Two qubits with YY coupling, and two modes with anisotropic and bond coupling

With Pauli matrices X, Y, Z and untruncated oscillators a and b, in units of a's quantum,
H = 0.25(Z₁ + Z₂) − 0.5Y₁Y₂ + a†a + b†b + [(0.3(X₁ + X₂) − 0.15i(Y₁ + Y₂))a† + h.c.] + 0.5Y₁Y₂(b + b†).
Bound the ground energy E from below, by sums of squares and by constraints on the ground state's moments.

Bounds are rounded outwards (lower ones down, upper ones up). Gaps and percentages come from the printed numbers, unless stated otherwise.

H is real and commutes with Z₁Z₂(−1)^(a†a) and the relabelling (2 → 1, 1 → 2). A Ritz state with up to 8 quanta gives E ≤ −1.013135, which is S ≈ 0.306 below the uncoupled level at −0.707. Dropping the squares A†A with A = 0.3(X₁ + X₂) − 0.15i(Y₁ + Y₂) + a and A†A with A = 0.5Y₁Y₂ + b leaves −0.475 + 0.16(Z₁ + Z₂) − 0.18X₁X₂ − 0.545Y₁Y₂, so E ≥ −1.2000, a gap of 0.61 S.

Any other squares A†A may be dropped too, if what remains acts on the qubits alone. Letting A combine a, a†, b, b† and qubit operators of the same symmetry gives −1.0903, closing 59% of that gap. Further terms in A, the best pair first, with the runners-up in brackets:
Z₁Z₂a and Z₁Z₂a†: −1.0659, 72% closed (in their place, the pair with Y₁Y₂a would reach about −1.0785 and that with X₁X₂a −1.0814).
Z₁Z₂b and Z₁Z₂b†: −1.0567, 77% closed (in their place, the pair with Y₁Y₂b would reach about −1.0569 and that with X₁X₂b −1.0570).
(Z₁b + Z₂b) and (Z₁b† + Z₂b†): −1.0546, 78% closed (in their place, the pair with X₁X₂b would reach about −1.0567 and that with Y₁Y₂b −1.0567).

Pruned and rounded, such a certificate is H = R + Σ Qᵢⱼvᵢ†vⱼ, with Q positive semidefinite and given by its lower triangle:
v = (X₁ + X₂, i(Y₁ + Y₂), i(Y₁Z₂ + Z₁Y₂), a, a†, Z₁Z₂a, Z₁Z₂a†),
Q = [0.112; −0.043, 0.026; −0.061, 0.014, 0.045; 0.255, −0.153, −0.076, 0.951; 0.03, −0.003, −0.027, 0.008, 0.02; 0.018, −0.003, −0.013, 0.019, 0.01, 0.009; −0.031, 0.003, 0.028, −0.01, −0.019, −0.008, 0.02].
v = (i(X₁Y₂ + Y₁X₂), Y₁Y₂, b, Z₁b + Z₂b, Z₁b† + Z₂b†, Z₁Z₂b),
Q = [0.041; 0.066, 0.252; 0.077, 0.414, 0.755; −0.027, −0.008, −0.008, 0.061; −0.016, −0.031, −0.031, 0, 0.01; −0.054, −0.086, −0.071, 0.008, 0.031, 0.103].
Expanding reproduces H's terms with oscillators, for example:
X₁a: 0.255 + 0.03 − 0.013 + 0.028 = 0.3
iY₁a: 0.153 − 0.003 = 0.15
Y₁Y₂b: 2·0.027 + 2·0.016 + 0.414 = 0.5
a†a: 0.951 + 0.02 + 0.009 + 0.02 = 1
b†b: 0.755 + 2·0.061 + 2·0.01 + 0.103 = 1
X₁Z₂a: −0.003 + 0.003 = 0
iY₁Z₂a: −0.018 − 0.031 + 0.076 − 0.027 = 0
X₁X₂b: −2·0.027 − 2·0.016 + 0.086 = 0
iX₁Y₂b: −0.077 + 0.054 − 0.008 + 0.031 = 0
a²: 0.008 − 0.008 = 0
What remains is R = −0.76 + 0.004(Z₁ + Z₂) − 0.314X₁X₂ − 0.308(Y₁Y₂ + Z₁Z₂), whose lowest eigenvalue gives E ≥ −1.078. This short version closes 65% of the first gap.

Allowing every A that is linear in the oscillators is the same as minimizing ⟨H⟩ over moments of degree 2 with all ⟨A†A⟩ ≥ 0, and gives −1.01405. An eigenstate also has ⟨[H, O]⟩ = 0, which that optimum violates. Of the most violated cases, these four gain most, with shares from unrounded bounds:
[H, Y₁Y₂b] = −0.5 − 0.5i(X₁Y₂b + Y₁X₂b) − Y₁Y₂b + 0.6i(Y₁Z₂ab + Y₁Z₂a†b + Z₁Y₂ab + Z₁Y₂a†b) has the mean 0.0063. Imposed alone, it closes 2.5% of what is left.
[H, Z₁Z₂b] = 0.5X₁X₂ − Z₁Z₂b − 0.3(X₁Z₂ab − X₁Z₂a†b + Z₁X₂ab − Z₁X₂a†b) − 0.6i(Y₁Z₂ab + Y₁Z₂a†b + Z₁Y₂ab + Z₁Y₂a†b) has the mean −0.0064. Imposed alone, it closes 2.3% of what is left.
[H, X₁Z₂a] = −0.3Z₂ + 0.15(X₁X₂ − Z₁Z₂) − 0.3iX₁Y₂ − X₁Z₂a + 0.5iY₁Z₂a − 0.3(X₁X₂a² − X₁X₂a†a − Z₁Z₂a² + Z₁Z₂a†a) − 0.6i(X₁Y₂a² + X₁Y₂a†a) has the mean −0.0033. Imposed alone, it closes under 1% of what is left.
[H, X₁a] = −0.3 − 0.15Z₁ − 0.3X₁X₂ + 0.15iX₁Y₂ − X₁a + 0.5iY₁a + iZ₁Y₂a + 0.3(Z₁a² − Z₁a†a) − i(Z₁Y₂ab + Z₁Y₂b†a) has the mean 0.0037. Imposed alone, it closes under 1% of what is left.
A ground state has ⟨O†[H, O]⟩ ≥ 0 as well, since O cannot lower its energy. The cases that limit the fourth moments are
O = a²: ⟨0.6(X₁a†²a + X₂a†²a) − 0.3i(Y₁a†²a + Y₂a†²a) + 2a†²a²⟩ ≤ 0.
O = ab: ⟨0.3(X₁a†b†b + X₂a†b†b) − 0.15i(Y₁a†b†b + Y₂a†b†b) + 0.5Y₁Y₂a†b†a + 2a†b†ab⟩ ≤ 0.
O = b²: ⟨Y₁Y₂b†²b + 2b†²b²⟩ ≤ 0.

In the table O runs over the products whose commutator fits the degree, and ⟨Oᵢ†[H, Oⱼ]⟩ is a positive matrix. A row keeps the bound from a subset of its constraints if that came out higher.
constraints | moments | lower bound | gap/S | time
degree 2: squares | 44 | −1.01405 | 0.0030 | 10 ms
and [H, O] | 44 | −1.01377 | 0.0021 | 10 ms
and O†[H, O] | 44 | −1.01377 | 0.0021 | 30 ms
degree 4: squares alone | 189 | −1.01405 | 0.0030 | 0.1 s
and O†[H, O] for O = a², ab, b² | 189 | −1.013156 | 6.9e-5 | 0.2 s
and [H, O] | 189 | −1.013147 | 3.9e-5 | 0.2 s
and O†[H, O] | 189 | −1.013147* | 3.9e-5 | 0.5 s
*Proved, but the solver was too inaccurate to tell whether these constraints give more.
Squares of degree 4 alone gain nothing, as their quartic terms cannot cancel. The solver's residuals are bounded with the ground state's ‖aᵏψ‖ ≤ 0.9ᵏ and ‖bᵏψ‖ ≤ 0.5ᵏ, which follow from taking those powers for O. Maximizing ⟨H⟩ under the last row's constraints gives E ≤ −1.01299 with no trial state.

With ⟨H⟩ held below the Ritz bound, the sixth row encloses these moments of the equal mixture of ground states:
moment | first row's optimum (uncertified) | proved
⟨Z₁⟩ | −0.155 | [−0.1543, −0.1541]
⟨Y₁Y₂⟩ | 0.857 | [0.8601, 0.8603]
⟨X₁a⟩ | −0.254 | [−0.2517, −0.2515]
⟨iY₁a⟩ | −0.255 | [−0.2572, −0.2571]
⟨Y₁Y₂b⟩ | −0.409 | [−0.4073, −0.4071]
⟨a²⟩ | 0.076 | [0.0737, 0.0739]
⟨a†a⟩ | 0.168 | [0.1663, 0.1665]
⟨b†b⟩ | 0.191 | [0.1910, 0.1911]